Weighted clusters for the spin-1/2 ring-exchange model on the ruby lattice with centred hexagons, J = (1, 1, 1), K = 0.3

Spins 1/2 sit on the infinite ruby lattice with centred hexagons. Its 2D cell has seven sites (A, B1 to B6), and B5(0,1) is B5 shifted by (0,1) cells. Each cell's 18 bonds form three symmetry classes:
class 1, J₁ = 1: B1–B2, B1–B3, B2–B3, B4–B5, B4–B6, B5–B6 (making triangles)
class 2, J₂ = 1: B1–B4, B1–B5(0,1), B2–B4(1,0), B2–B6(0,1), B3–B5(1,0), B3–B6 (making hexagons)
class 3, J₃ = 1: A–B1, A–B2(−1,0), A–B3(−1,1), A–B4, A–B5(0,1), A–B6(−1,1) (spokes, making six-arm stars)
H = Σ J Sᵢ·Sⱼ + K Σ R counts each bond once, with K = 0.3 and ħ = 1. Each cell has a term R on the rings B1–B2–B6(0,1)–B5(0,1), B1–B3–B6–B4 and B2–B3–B5(1,0)–B4(1,0). It is the cyclic permutation of the four spins plus its inverse. Bound the ground-state energy per site, e.

Bounds are rounded outwards (lower ones down, upper ones up). Unless stated otherwise, gaps and percentages come from the printed numbers.

Let c₁, c₂, c₃ be the means of ⟨S·S⟩ over each class and r that of ⟨R⟩ over the rings. Then e = (6/7)c₁ + (6/7)c₂ + (6/7)c₃ + (9/70)r. One bond has S·S = −3/4, 1/4 at total spin 0, 1, with levels −0.75, 0.25. R lies between −2 and 2. Term by term, e ≥ −(18/7) × 0.75 − (3/7) × 0.6 > −2.1858.

Any state bounds e from above. These repeat a unit along the given cell vectors, perhaps with commuting or disjoint gates on top, so that interval arithmetic can evaluate them on the infinite lattice.
optimized unit | repeated by | e ≤
21 unentangled spins | (1,1) (1,−2) | −0.3486
one 16-site and one 12-site cluster | (2,−2) (1,1) | −0.5035
one 16-site and one 12-site cluster joined by six 4-site and one 3-site gate | (2,0) (0,2) | −0.5373

For Anderson's cluster bound, spread one cell's total couplings, 6 for c₁, 6 for c₂, 6 for c₃ and 0.9 for r, over the matching terms in a cluster, to make an operator W. Averaged over its symmetry copies, ⟨W⟩ = 7e in the ground state, so e ≥ λ/7 for its lowest eigenvalue λ. The weights can be tuned, and other terms added with weights that cancel over equivalent places, since neither changes that average. These are six of 46 clusters tried with tuned weights, each the best trade-off of bound and simplicity in its size range, except V, picked as a weaker contrast:
I, a triangle with four of its eight neighbours: A, B1, B4, B2(−1,0), B5(0,1), B3, B6
II, B1 with its five neighbours and three further sites: B1, A, B6(−1,1), B4, B5(0,1), B2, B3, B6, B6(0,1)
III, B1 with four of its five neighbours and six further sites: B1, B2, B3, B4, B5(0,1), B6, B6(0,1), A(1,0), A(1,−1), B4(1,0), B5(1,0)
IV, a triangle with its eight neighbours and two further sites: A, B1, B4, B2(−1,0), B5(0,1), B3(−1,1), B6(−1,1), B3, B6, B2, B5, B3(−1,0), B6(0,1)
V, a class-3 bond with its seven neighbours and four further sites: A, B1, B6(−1,1), B4, B5(0,1), B2(−1,0), B3(−1,1), B2, B3, B6, B6(0,1), B4(−1,1), B5(−1,1)
VI, a square with its eight neighbours and four further sites: B1, B3, B6, B4, B2, B5, A, A(1,−1), B2(−1,0), B2(0,−1), B5(1,0), B5(0,1), B1(0,−1), B3(−1,0), B4(1,0), B6(0,1)

The table has certified lower bounds on e, with the number of free weights in brackets. The gap is from a row's best bound to the best trial state's energy, relative to 0.5694, that state's depth below the infinite-temperature energy 9/280.
cluster | sites | bonds by class | equal weights | tuned weights | added pair terms | added four-site terms | gap | seconds
I | 7 | 2+4+4 | −0.8612 | −0.8010 (3) | none free | −0.7914 (4) | 45% | <0.1
II | 9 | 5+4+4 | −0.8441 | −0.7187 (5) | −0.7095 (9) | −0.6974 (22) | 28% | 0.3
III | 11 | 6+6+6 | −0.7953 | −0.6930 (8) | −0.6809 (20) | not run | 25% | 0.5
IV | 13 | 8+9+6 | −0.7452 | −0.6776 (11) | −0.6681 (28) | not run | 23% | 2
V | 13 | 8+8+6 | −0.7712 | −0.6985 (10) | −0.6875 (27) | not run | 26% | 3
VI | 16 | 10+10+8 | −0.7659 | −0.6563 (6) | −0.6492 (17) | not run | 20% | 20
On VI, tuned weights close 48% of the gap from −0.7659 and added pair terms 3.1%. The 11 sites of III beat the 13 of V by 0.0066.

Number the sites of VI from 1 to 16. Each row's terms share its weight evenly.
for | terms | equal weight | mean in a ground state of that W | tuned weight
c₁ | 1–2, 3–4 | 1.2 | −0.221 | 2.55
c₁ | 1–5, 2–5, 3–6, 4–6 | 2.4 | −0.066 | 3.22
c₁ | 9–14, 10–13, 11–15, 12–16 | 2.4 | −0.435 | 0.23
c₂ | 1–4, 2–3 | 1.2 | −0.240 | 2.79
c₂ | 1–12, 2–11, 3–10, 4–9 | 2.4 | −0.070 | 2.85
c₂ | 5–15, 5–16, 6–13, 6–14 | 2.4 | −0.376 | 0.36
c₃ | 1–7, 2–8, 3–8, 4–7 | 3 | −0.152 | 4.56
c₃ | 7–9, 7–12, 8–10, 8–11 | 3 | −0.337 | 1.44
r | 1–2–3–4 | 0.18 | −1.404 | 0.37
r | 1–5–16–12, 5–2–11–15, 9–14–6–4, 13–10–3–6 | 0.72 | −1.133 | 0.53
Equal weights let c₁ be −0.435 on 9–14 but −0.066 on the equivalent 1–5. Tuning gives these two terms the weights 0.058 and 0.81, and both means become −0.190 in a mixture of the tuned W's lowest states. For total Sᶻ = 0, 1, 2, 3, 4, W's lowest levels are −4.5936, −4.5936, −4.5665, −4.4630, −4.2889, and no other sector goes below the least of them. With these rounded weights, interval Cholesky factorization proves W ≥ −4.5937, so e ≥ −0.6563.

That optimum still tells apart operators that the lattice makes equivalent. Added terms equalize the sets (a), (b) and (c) in turn, each the best of up to four tried, using five of the eleven further free weights.
set | added terms | mean just before its turn | weight
(a) | S·S on 1–8, 2–7, 3–7, 4–8 | −0.019 | 0.07
(a) | S·S on 5–7, 5–8, 6–7, 6–8 | 0.024 | 0.38
(a) | S·S on 7–14, 7–16, 8–13, 8–15 | −0.081 | −0.45
(b) | S·S on 1–9, 2–10, 3–11, 4–12 | 0.090 | 0.27
(b) | S·S on 13–14, 15–16 | −0.032 | −0.27
(c) | S·S on 1–3, 2–4 | 0.115 | 0.04
(c) | S·S on 1–16, 2–15, 3–13, 4–14 | 0.104 | −0.49
(c) | S·S on 5–11, 5–12, 6–9, 6–10 | 0.151 | 0.45
The ten earlier weights are now 2.61, 3.41, −0.02, 2.78, 2.83, 0.39, 4.78, 1.22, 0.34, 0.56. With this rounding, W ≥ −4.5536, so e ≥ −0.6506, a gain of 0.0057. With unrounded weights, the three steps bring 43%, 28% and 30% of the gain (101% in all, owing to rounding). The table's −0.6492 comes from a separate certificate, with all 17 free weights tuned to seven decimals.

The best lower bound is the table's entry for VI with added pair terms, whose certificate isn't printed. So −0.6492 ≤ e ≤ −0.5373, which is 0.1887 to 0.3006 below the unentangled state's −0.3486. Diagonalizing 14 sites with periods (1,0) (1,−2) gives an uncertified −0.6286.
uncertified mean | optimum of cluster VI | best trial state | difference × coefficient in e
c₁ | −0.1965 | −0.1731 | 0.0201
c₂ | −0.2064 | −0.2183 | −0.0102
c₃ | −0.1982 | −0.1409 | 0.0491
r | −1.0410 | −0.6303 | 0.0528
The last column adds up to 0.1118, which differs from cluster VI's gap of 0.1119 owing to rounding.

Retuning cluster IV, without added terms, at other values of K gives these bounds, beside its uncertified means:
K | e ≥ | c₁ | c₂ | c₃ | r
−0.3 | −0.6849 | −0.22 | −0.28 | −0.15 | 1.03
−0.1 | −0.6077 | −0.21 | −0.32 | −0.14 | 0.74
0.1 | −0.5895 | −0.20 | −0.31 | −0.15 | −0.49
0.5 | −0.7887 | −0.21 | −0.22 | −0.15 | −1.33
0.7 | −0.9043 | −0.21 | −0.22 | −0.15 | −1.36
1.1 | −1.1409 | −0.21 | −0.22 | −0.14 | −1.39
Used as a trial state at another K, the original ground state has energy e + ((3/7)r)(K − 0.3), which can't be below that row's bound. Since e ≤ −0.5373, K = 1.1 gives r ≥ (−1.1409 + 0.5373)/(12/35) ≥ −1.761 and K = −0.1 gives r ≤ (−0.6077 + 0.5373)/(−6/35) ≤ 0.411.